The mean radius and kinetic energy of a muon around an exponentially smeared nucleus, for l = 1

One particle moves in the 3D continuum with H = −½∇² + V, where V = −1/r + (1/r + 1/2) exp(−r). Its lowest state with angular momentum l = 1 is ψ, with energy E₀. Enclose the mean radius ⟨r⟩ and the kinetic energy ⟨T⟩, using trial functions that are r exp(−κr) times a polynomial of n terms. Bounds are rounded outwards. Widths are taken from the printed bounds; other table entries, intermediate steps and diagnostics use unrounded values.

The bound τ is rounded up, except where it multiplies another number. The table's energies E and the margin after “within” are rounded up too.

The exponential terms are positive, so V ≥ −1/r, and the second l = 1 level is at least that Coulomb problem's, β = −1/18.

Take the radial trial function φ = (1 + r/2)g, with g = r exp(−r/2). Averages over the density g²r² are [rᵏ exp(−μr)] = (1/24)(k + 4)!/(1 + μ)^(k + 5). Hφ = hg, with h = −1/r + 1/8 − r/16 + (1/r + 1 + r/4) exp(−r). The squared norm is 1 + 5 + 15/2 = 27/2, while [(1 + r/2)h] = −1/4 − 3/8 − 15/16 + 1/64 + 3/64 + 15/256 + 15/512 = −723/512 ≈ −1.41211 and [h²] = 221167/1492992 ≈ 0.148137. So E ≈ −0.10460, which before rounding leaves the variance σ² ≈ 3.1788×10⁻⁵. By Temple and Eckart, φ's angle to ψ has tan θ ≤ τ = σ/(β − E) = 0.0056381/0.049045 ≈ 0.1150.

A small angle alone does not bound an unbounded A. But expanding ⟨ψ|A|φ⟩ about either state shows that their means differ by at most τ(Δ + Δ_ψ), where Δ and Δ_ψ are the standard deviations of A in φ and ψ. For A = r, φ has ⟨A⟩ = 175/27 ≈ 6.481 and ⟨A²⟩ = 440/9, so Δ = 2.623. The gap limits ψ's spread: Aψ's excited part has the energy ½⟨A′²⟩, so Δ_ψ² ≤ ⟨A′²⟩/(2(β − E)) ≤ 3.193². So ⟨A⟩ ≤ 6.481 + 0.1150×(2.623 + 3.193) < 7.151. From below, A ≥ 0 is enough (Weinhold): ⟨A⟩ ≥ ⟨ψ|A|φ⟩²/6.481 ≥ (6.481 − 0.1150×2.623)²/(6.481(1 + τ²)) ≈ 5.815.

Take A = T. For l = 1, the kinetic energy T obeys T/2 − 1/r ≥ −1/4, so T ≤ 2(H + 1/4). The error δ = φ − ψ cos θ has ‖δ‖² ≤ τ²/(1 + τ²) = 0.013043 and, by Temple, ⟨δ|H − E₀|δ⟩ = E − E₀ ≤ σ²/(β − E) = 0.0006482. So ⟨δ|T|δ⟩ ≤ 2(0.000648 + 0.0130×0.1454) < 0.00509. In φ, ⟨A⟩ = 5/72 ≈ 0.06944, and since √⟨A⟩ is a norm, cos θ √⟨A⟩ in ψ is within 0.0714 of 0.2635. That gives [0.036, 0.114].

Each row takes the round κ with the least τ, in a range set by a numerical estimate of ⟨r⟩, with round coefficients up to n = 2 and Ritz vectors beyond, all evaluated in exact rationals. The times leave out the search:
n | κ | ms | E | σ | τ | ⟨r⟩ in φ | in ψ | ⟨T⟩ in φ | in ψ
1 | 1/3 | 0.9 | −0.101724 | 0.0213 | 0.463 | 7.500 | [3.8, 10.6] | 0.05556 | [0.000, 0.309]
2 | 1/2 | 1 | −0.104600 | 0.00564 | 0.115 | 6.481 | [5.81, 7.16] | 0.06944 | [0.036, 0.114]
3 | 1/2 | 3 | −0.104824 | 0.00380 | 0.0771 | 6.192 | [5.77, 6.63] | 0.07597 | [0.051, 0.106]
4 | 1/2 | 5 | −0.104850 | 0.00183 | 0.0372 | 6.207 | [6.01, 6.43] | 0.07606 | [0.0638, 0.0895]
6 | 5/8 | 6 | −0.104852 | 0.000925 | 0.0188 | 6.206 | [6.10, 6.32] | 0.07608 | [0.0697, 0.0827]
8 | 2/3 | 10 | −0.104852 | 4.66×10⁻⁵ | 0.000946 | 6.207 | [6.201, 6.212] | 0.07608 | [0.07575, 0.07641]
12 | 3/4 | 18 | −0.104852 | 2.24×10⁻⁶ | 4.55×10⁻⁵ | 6.20651 | [6.20627, 6.20678] | 0.076075 | [0.076059, 0.076091]

The last intervals are 0.0082% and 0.042% of their middles wide. Finite differences (uncertified) give ⟨r⟩ = 6.207 and ⟨T⟩ = 0.07608, and the rest of the spectrum from −0.0494, so β keeps 89% of the gap. The worked φ's true tan θ is 0.054, against 0.12. For ⟨r⟩, the true Δ_ψ is 2.55, against the last row's bound of 3.19.